Two electrons in LiHe₄⁹⁺, with neighbouring nuclei 0.4 bohr apart

Nuclei of charges 3, 2, 2, 2 and 2 are fixed with the last four 0.4 bohr from the first, in tetrahedral directions. In atomic units and in the continuum, an electron has h = −∇²/2 − Σ Zₖ/rₖ. Bound the lowest level E of H = h₁ + h₂ + 1/r₁₂.

Final and intermediate bounds are rounded outwards (lower ones down, upper ones up). Gaps come from the printed bounds.

1. The united atom. Sharing the kinetic energy and the repulsion as 3/11, 2/11, 2/11, 2/11, 2/11 makes H an average of ions of charge 11. Their bare ground state has ⟨r₁₂⟩ = 35/176, so Bazley's projection gives E ≥ −121 + min(176/35, 363/8) = −4059/35 ≥ −115.98.

2. The two lowest levels e₁ and e₂ of h. With K = (κ² − ∇²)/2, each 1/rₖ is K/κ on e^(−κrₖ) and at most K/(2κ) on its K-orthogonal complement (Coulomb Sturmians). In K's inner product their normalized overlap is S = (1 + κd)e^(−κd) at distance d. So h's nth level is at least −κ²/2 if Σ Zₖ + λₙ ≤ 2κ, where λₙ is the nth largest eigenvalue of SₖₗZₗ.
At κ = 7.37, S is at most 0.2071 (d = 0.4) and 0.0472 (d = 0.4√(8/3)), and λ₁ is at most the largest row sum with the weights 1, 0.43, 0.43, 0.43, 0.43:
nucleus 1: 3 + 3.44·0.2071 ≤ 3.713
nuclei 2, 3, 4 and 5: 2 + (3·0.2071 + 2.58·0.0472)/0.43 ≤ 3.729
As 11 + 3.729 ≤ 2·7.37, e₁ ≥ −7.37²/2 ≥ −27.16.
At κ = 6.71, S, rounded up by less than 0.001, is 0.252 and 0.068, and by interlacing λ₂ is at most the largest absolute row sum after removing nucleus 1:
nuclei 2, 3, 4 and 5: 2 + 6·0.068 = 2.408
As 11 + 2.408 ≤ 2·6.71, e₂ ≥ −22.52. Without repulsion, E ≥ −2·27.16 = −54.32.

3. Projecting on the unknown orbital. With Δ = e₂ − e₁, the dipole sum rule limits each coordinate's variance in h's ground state to 1/(2Δ), so ⟨r₁₂⟩ ≤ √(3/Δ) for two electrons in it. Bazley's bound 2e₁ + min(√(Δ/3), Δ) rises with both levels, so their lower bounds may stand in.
E ≥ −2·27.16 + min(√(4.64/3), 4.64) ≥ −53.08.

4. A trial state. Put both electrons in (1 + s)e^(−s) at nucleus 1, with s = 6r. Its kinetic energy is (3/14)·6², its self-repulsion is (5373/12544)·6, and its potential is 6·v(s), with v = 1/s − (1/s + 19/14 + 5s/7 + s²/7)e^(−2s).
Charge 3 at the centre: v = 9/14.
Charge 8 at distance 0.4: s = 2.4 and v ≥ 0.38118.
So E ≤ (3/7)·6² − 12·(3·(9/14) + 8·0.38118) + (5373/12544)·6 ≤ −41.73.

Result: −53.08 ≤ E ≤ −41.73. Relative to the trial state's total binding, 41.73, the gaps are 178% (united atom), 30.2% (no repulsion) and 27.2% (sum rule). A Gaussian basis gives e₁ ≈ −22.44 and e₂ ≈ −12.58 (uncertified), with which step 3 would give −43.07.